Freezing one spin at a time: a lower bound for a 16-site piece of the square lattice in the attractive Hubbard model

The sites, with one orbital each, lie on a square grid:

     1   2
     3   4   5   6
 7   8       9  10
11  12  13  14
        15  16

The 20 nearest-neighbour bonds are 1–2, 3–4–5–6, 7–8, 9–10, 11–12–13–14, 15–16, 1–3, 2–4, 3–8, 5–9, 6–10, 7–11, 8–12, 9–14, 13–15 and 14–16. The Hamiltonian is H = −t Σ hᵢⱼ + Σ εᵢnᵢ + U Σ nᵢ↑nᵢ↓, where hᵢⱼ = Σσ (c†ᵢσ cⱼσ + h.c.) hops along a bond. Here t = 1 and U = −4, so energies are in units of t. The site energy εᵢ is 1 on sites 1, 2, 6, 7, 10, 11, 15 and 16, and 0 elsewhere.

We bound E₀, the lowest energy of this finite lattice model with 16 electrons, from below using only 16×16 matrices.

Bounds are rounded outwards (lower ones down, upper ones up), unless marked “about”. Gaps and percentages come from the printed numbers.

The one-electron levels are −2.4142, −1.9032 (twice), −1, −0.4142, 0.1939 (twice), 0.4142, 1 (four times), 2.4142, 2.7093 (twice) and 3, so 16 free electrons close a shell below a gap of 0.5858. Minimizing the one-body part and the interaction separately gives about −45.67. From above, the best determinant found gives −34.764 and a matrix-product state of bond dimension 200 gives E₀ ≤ −36.051, a correlation energy of 1.287.

Every multiplet has a state with eight electrons of each spin. Write H = H↑ + H↓, where H↑ has the up spins' one-body terms and half of the interaction. The down electrons don't move in H↑ (a Falicov–Kimball model), so its minimum is found by freezing them on eight sites, lowering those by 2, and filling the lowest eight levels. H↓ has the same minimum. There are 12,870 patterns, in 1,654 symmetry classes, and all were bounded in interval arithmetic in 0.1 s. These are the lowest eight and the highest two. A bond is cut if just one of its ends holds a frozen electron.

frozen on | equivalent patterns | bonds cut | moving electrons there | energy ≥
{3, 4, 5, 8, 9, 12, 13, 14} | 1 | 8 | 7.14 | −18.6463
{3, 4, 5, 8, 9, 11, 13, 14} | 8 | 11 | 7.00 | −18.5408
{2, 3, 5, 8, 9, 11, 13, 14} | 4 | 14 | 6.87 | −18.4293
{3, 4, 6, 8, 9, 11, 13, 14} | 4 | 14 | 6.87 | −18.4269
{3, 4, 5, 8, 10, 11, 13, 14} | 4 | 14 | 6.90 | −18.4072
{1, 4, 5, 8, 9, 11, 13, 14} | 8 | 14 | 6.86 | −18.4059
{3, 4, 5, 8, 9, 10, 12, 13} | 8 | 9 | 6.87 | −18.3599
{3, 4, 5, 8, 9, 11, 12, 13} | 8 | 9 | 6.83 | −18.3268
{1, 2, 6, 7, 10, 11, 13, 15} | 8 | 9 | 4.97 | −15.3293
{1, 2, 6, 7, 10, 11, 15, 16} | 1 | 8 | 4.65 | −14.8328

With {3, 4, 5, 8, 9, 12, 13, 14} frozen, the filled levels are −4.236, −3.673 (twice), −2.414, −2.236, −1 (twice) and −0.414, and the next is 0.236. Before rounding, the filled levels add up to the table's first energy, so E₀ ≥ 2×(−18.6463) = −37.2926. That closes 87% of the distance from −45.67 to the upper bound and leaves 96% of the correlation energy.

Nothing yet makes the frozen and the moving electrons share one density, as the two spins do at Sᶻ = 0 in any multiplet. Adding Σ wᵢ(nᵢ↑ − nᵢ↓) to H↑ and subtracting it from H↓ leaves H unchanged, and keeps the halves mirror images. A moving electron now pays wᵢ and a frozen one −wᵢ. The table gives mean densities per spin and site for the pattern above, each rounded on its own, and tuned values of w, with w₁ = 0.

equivalent sites | frozen | moving | trial state | w
1, 2, 6, 7, 10, 11, 15, 16 | 0 | 0.11 | 0.17 | 0
3, 4, 5, 8, 9, 12, 13, 14 | 1 | 0.89 | 0.83 | −0.49

lowest patterns now | bonds cut | filled levels' sum ≥ | Σw over the pattern | energy ≥
{2, 3, 5, 8, 10, 11, 13, 14} | 17 | −20.8005 | −2.45 | −18.3505
{2, 3, 5, 8, 9, 11, 13, 14} | 14 | −21.2902 | −2.94 | −18.3502
{3, 4, 6, 8, 9, 11, 13, 14} | 14 | −21.2895 | −2.94 | −18.3495
{1, 4, 6, 8, 9, 11, 13, 14} | 17 | −20.7931 | −2.45 | −18.3431
{3, 4, 5, 8, 10, 11, 13, 14} | 14 | −21.2758 | −2.94 | −18.3358
{2, 3, 5, 7, 10, 12, 14, 15} | 20 | −20.2947 | −1.96 | −18.3347

So E₀ ≥ 2×(−18.3505) = −36.7010, and the gap shrinks by 48%, to 51% of the correlation energy. For other U and electron numbers N the same steps give:

U | N | a lowest pattern at w = 0 | bonds cut | E₀ ≥ | with tuned w | E₀ ≤ (determinant)
0.5 | 16 | {1, 2, 6, 7, 10, 11, 15, 16} | 8 | −12.043 | −11.760 | −11.617
2 | 16 | {1, 2, 6, 7, 10, 11, 15, 16} | 8 | −7.913 | −7.508 | −5.698
4 | 16 | {1, 2, 6, 7, 10, 11, 15, 16} | 8 | −5.293 | −3.988 | −0.852
8 | 16 | {1, 2, 6, 7, 10, 11, 15, 16} | 8 | −3.196 | −0.068 | 3.155
16 | 16 | {1, 2, 6, 7, 10, 11, 15, 16} | 8 | −1.778 | 3.316 | 5.520
−4 | 10 | {3, 5, 8, 9, 13} | 11 | −27.787 | −27.109 | −25.214
−4 | 12 | {4, 5, 8, 9, 12, 13} | 10 | −31.200 | −30.519 | −28.674
−4 | 14 | {3, 4, 5, 8, 9, 12, 13} | 9 | −34.323 | −33.685 | −32.000
−4 | 18 | {1, 3, 4, 5, 8, 9, 12, 13, 14} | 8 | −39.554 | −39.153 | −36.979
−4 | 20 | {1, 3, 4, 5, 8, 9, 10, 12, 13, 14} | 8 | −41.816 | −41.593 | −39.619
−4 | 22 | {1, 3, 4, 5, 8, 9, 10, 11, 12, 13, 14} | 8 | −44.061 | −43.677 | −41.772